A strict-correlation bound on the ground state of three electrons hopping on 8 sites of a face-centred cubic lattice

A finite lattice model has three spin-polarized electrons, at most one per site. With coordinates in units of 1/√2, the sites are A (1,1,0), B (2,2,0), C (3,3,0), D (1,0,1), E (0,1,1), F (1,2,1), G (3,2,1), H (0,0,2). The Coulomb pair energy 36/r is rounded to w = 36, 25, 21, 18, 16, 15, 14, 11 at squared distances r² = 1, 2, 3, 4, 5, 6, 7, 11. An attraction −w to each of B, D and F (−50 on the site itself) gives the rounded site energies v = A −108, B −107, C −71, D −96, E −93, F −111, G −79, H −72. With n_i counting the particles on site i, the Hamiltonian is Ĥ = T + Σ v_i n_i + W, where W is the total repulsion and T hops with amplitude −t = −3 along the bonds AB, AD, AE, AF, BC, BF, BG, CG, DE, DH, EF, EH. E₀ is its lowest eigenvalue.

Bounds are rounded outwards (lower ones down, upper ones up). Gaps come from the printed numbers.

The pair energies are
   B  C  D  E  F  G  H
A 36 18 36 36 36 21 21
B    36 21 21 36 36 15
C       14 14 21 36 11
D          36 25 18 36
E             36 16 36
F                25 21
G                   14

Upper bounds. Without hopping, the best configuration (list of occupied sites) is BDF, with repulsion 21 + 36 + 25 = 82 and site energy −314, so E₀ ≤ −232. A trial vector from diagonalizing 56 states gives E₀ ≤ −237.27, with ⟨n⟩ = A 0.10, B 0.87, C 0.06, D 0.85, E 0.09, F 0.93, G 0.06, H 0.05 (rounding makes them total 3.01). Gaps are relative to the 5.27 that hopping gains.

Lower bounds. For any potential u, Ĥ = (T + Σ (v_i + u_i) n_i) + (W − Σ u_i n_i). The first part describes free fermions, and is at least the sum of its lowest filled levels, which are rounded down here. The second is classical, and is at least its minimum over the 56 configurations.
1. Take u = 0. The filled levels sum to −115.96 − 106.99 − 105.69 = −328.64. The classical minimum is 50, at ACH. So E₀ ≥ −278.64 (gap 785%).
2. Take u = −v, which leaves bare hopping. The filled levels sum to −9.84 − 6.06 − 2.20 = −18.10. The classical minimum is 82 − 314 = −232, at BDF. So E₀ ≥ −250.10 (gap 243%).
3. Take the mean field of the trial occupations, Σ_{j≠i} w_ij ⟨n_j⟩, rounded and shifted: u = (50, 10, 17, 0, 38, 11, 24, 18). The filled levels sum to −102.57 − 96.69 − 95.56 = −294.82. The classical minimum is 73 − 112 = −39, at AEG. So E₀ ≥ −333.82 (gap 1832%).
4. Maximize over u, which is Kohn–Sham theory with the strictly correlated functional, and round: u = (30, 23, 0, 14, 22, 29, 5, 3). The filled levels sum to −89.59 − 84.69 − 81.13 = −255.41. The classical minimum is 72 − 56 = 16, at ABH (tied with ACE, ACF, AEG, AFH and BDF). So E₀ ≥ −239.41 (gap 41%).

Before u is rounded, mixtures of the free ground states and of the classical minima share one density, A 0.23, B 0.82, C 0.07, D 0.77, E 0.12, F 0.83, G 0.11, H 0.05 (uncertified). The determinant of the filled levels is itself a trial state, with energy at most −236.1. The gap of 2.14 has two sources: the trial vector lies 0.73 above step 4's sum of levels and 1.41 above its classical minimum. Eight of the vector's likeliest configurations are
configuration | repulsion W | Σu | W − Σu above its minimum | probability
BDF | 21 + 36 + 25 = 82 | 66 | 0 | 0.689
BEF | 21 + 36 + 36 = 93 | 74 | 3 | 0.045
DFG | 25 + 18 + 25 = 68 | 48 | 4 | 0.043
CDF | 14 + 21 + 25 = 60 | 43 | 1 | 0.042
BFH | 36 + 15 + 21 = 72 | 55 | 1 | 0.038
ABF | 36 + 36 + 36 = 108 | 82 | 10 | 0.034
BDE | 21 + 21 + 36 = 78 | 59 | 3 | 0.031
ABD | 36 + 36 + 21 = 93 | 67 | 10 | 0.027

Changing the hopping, with u optimized anew and each gap relative to that hopping's gain:
t | E₀ ≥, with u = 0 | E₀ ≥, best u | E₀ ≤ | gap
1 | −276.3 | −232.953 | −232.594 | 60%
2 | −277.2 | −235.63 | −234.39 | 52%
3 | −278.7 | −239.41 | −237.27 | 41%
8 | −294.2 | −264.07 | −260.27 | 13%
20 | −353.9 | −333.36 | −328.99 | 4.5%
80 | −709.2 | −693.53 | −688.79 | 1.0%